Bounds on the spin states of a linear bridge between formally t₂g² and t₂g⁵ ions

The cluster has eight orbitals and 11 electrons, with model parameters in eV:
- ion A: orbitals xz, yz and xy at ε = −1.4, with xz raised by 1; U = 4, J = 0.6
- ligand L: orbitals x and y at ε = −6; U = 4, J = 1.2
- ion B: orbitals xz, yz and xy at ε = −10, with xz raised by 1; U = 4, J = 0.6
Each atom has Σ εᵢnᵢ + U Σ nᵢ↑nᵢ↓, plus Kanamori's (U − 5J/2)nᵢnⱼ − 2J Sᵢ·Sⱼ + J(c†ᵢ↑c†ᵢ↓cⱼ↓cⱼ↑ + h.c.) for each pair of its orbitals. The hopping −t Σσ (c†ᵢσ cⱼσ + h.c.) has t = 0.5 for A(xz)–L(x), A(yz)–L(y), B(xz)–L(x) and B(yz)–L(y).

E(S) is this finite model's lowest energy with total spin S, measured from −33.6 eV, the rounded minimum without hopping. Which spin is lowest, and how much of the Hilbert space does a proof need?

Bounds are rounded outwards (lower ones down, upper ones up, after a tiny safety margin that can shift even round values). Unless stated otherwise, differences and percentages come from the printed numbers, and those marked ≤ are rounded up.

Write n(s) for an atom with n electrons and spin s. The atomic multiplets used below are
- A: 2(1) at −0.6; 2(0) at 0.6; 3(3/2) at 3.4; 3(1/2) at 4.634, 5.2 and 6.966; 4(1) at 11.6
- L: 2(1) at −11.6; 2(0) at −9.2; 3(1/2) at −12; 4(0) at −12
- B: 4(1) at −22.8; 4(0) at −22.252 and −21.6; 5(1/2) at −21; 6(0) at −16

Sort the states of spin S into classes by the multiplet on each atom. If a state's parts have lengths xₖ, then ⟨H⟩ ≥ Σ fₖxₖ² − 2Σ τₖₗxₖxₗ, where fₖ is class k's atomic energy and τₖₗ, for l < k, is the norm of the hopping between two classes. So this comparison matrix's lowest eigenvalue bounds E(S) from below. H also conserves the parity of the electron count in each of {A(xz), L(x), B(xz)}, {A(yz), L(y), B(yz)}, A(xy) and B(xy), so each parity sector can have its own matrix, and E(S) is at least the least of their bounds. Numerically a lowest state lies in (odd, odd, odd, even) for S = 1/2 and 3/2. There the matrix has 95 classes for S = 1/2 and 61 classes for S = 3/2, of which the table lists the main ones.

class | A L B | f | τ to earlier rows, S = 1/2 | τ to earlier rows, S = 3/2 | x² at the bound, S = 3/2 | true weight
1 | 2(1) 4(0) 5(1/2) | 0 | – | – | 0.955 | 0.958
2 | 2(0) 4(0) 5(1/2) | 1.2 | – | no such state | – | –
3 | 3(3/2) 4(0) 4(0) | 2.748 | no such state | – | 0.001 | 0.0004
4 | 3(1/2) 4(0) 4(1) | 3.434 | – | – | 0.0002 | 0.0002
5 | 3(3/2) 3(1/2) 5(1/2) | 4 | 0.577 to 1 | 0.577 to 1, 0.678 to 3 | 0.021 | 0.019
6 | 3(1/2) 4(0) 4(0) | 4.548 | – | no such state | – | –
7 | 3(1/2) 4(0) 4(0) | 4.634 | – | no such state | – | –
8 | 2(1) 3(1/2) 6(0) | 5 | 0.500 to 1 | 0.500 to 1 | 0.009 | 0.009
9 | 3(1/2) 3(1/2) 5(1/2) | 5.234 | 0.482 to 1, 0.482 to 2, 0.500 to 4, 0.500 to 7 | 0.482 to 1, 0.500 to 4 | 0.008 | 0.008
10 | 3(1/2) 3(1/2) 5(1/2) | 5.8 | 0.408 to 1, 0.707 to 2, 0.678 to 6 | 0.408 to 1 | 0.005 | 0.005
11 | 3(1/2) 3(1/2) 5(1/2) | 7.566 | 0.133 to 1, 0.133 to 2 | 0.133 to 1 | 0.0003 | 0.0003
12 | 3(1/2) 2(1) 6(0) | 10.634 | 0.241 to 8, 0.500 to 9 | 0.482 to 8, 0.500 to 9 | 0.00007 | 0.00007
13 | 3(3/2) 2(0) 6(0) | 11.8 | no such state | 0.500 to 5, 0.354 to 8 | 0.00008 | 0.00004
14 | 4(1) 2(1) 5(1/2) | 12.6 | 0.289 to 5, 0.590 to 9, 0.500 to 10, 0.163 to 11 | 0.500 to 5, 0.482 to 9, 0.408 to 10, 0.133 to 11 | 0.0001 | 0.00006
the rest | … | … | … | … | 0.0003 | 0.0001

With their entries unrounded, the whole matrices' lowest eigenvalues are at least −0.2152 and −0.2103. Next, keep all states below a cut in f. Alone they give an upper bound. Keeping their coupling to the rest, whose own block is replaced by floors from its comparison matrix, gives a lower bound. For S = 3/2 the cuts keep 1, 12, 63, 109 and 298 of 504 states. The last row is a verified diagonalization, and the others took 8.9 s in all.

method | E(1/2) | E(3/2)
classes by charge alone | ≥ −0.3100 | ≥ −0.2429
classes by multiplet | ≥ −0.2567 | ≥ −0.2422
classes by multiplet and parity | ≥ −0.2152 | ≥ −0.2103
cut at 1 eV | [−0.216, 0.001] | [−0.211, 0.001]
cut at 3 eV | [−0.216, 0.001] | [−0.211, 0.001]
cut at 6 eV | [−0.2097, −0.1987] | [−0.2095, −0.1997]
cut at 10 eV | [−0.2059, −0.2010] | [−0.2073, −0.2019]
cut at 16 eV | [−0.2044, −0.2034] | [−0.2058, −0.2050]
all states | [−0.20434, −0.20433] | [−0.20579, −0.20578]

For S = 3/2 the multiplet bound in the sector shown misses the last row's upper end by 0.00452 eV, or 2.2% of |E(3/2)|, which measures the gain from hopping. Making the true state's couplings between classes all negative accounts for 12% of the unrounded slack; that part is interference around loops of classes. The ground state is a quartet, as the same diagonalization puts the spins not shown at or above 1.932 eV, and the doublet is 1.44 to 1.46 meV higher. Given its upper bound, the rows down to the cut at 16 eV already exclude the other spin shown. Comparing the bounds by multiplet and parity with each other would wrongly favour S = 1/2.

With every hopping scaled, the bound by multiplet and parity and a Lanczos vector give these brackets.

factor | E(1/2) | E(3/2) | width/|E(3/2)|
0.25 | [−0.01308, −0.01303] | [−0.01306, −0.01303] | ≤0.24%
0.5 | [−0.05259, −0.05190] | [−0.05230, −0.05200] | 0.58%
1.5 | [−0.503, −0.448] | [−0.477, −0.455] | 4.8%
2 | [−0.940, −0.774] | [−0.854, −0.792] | 7.8%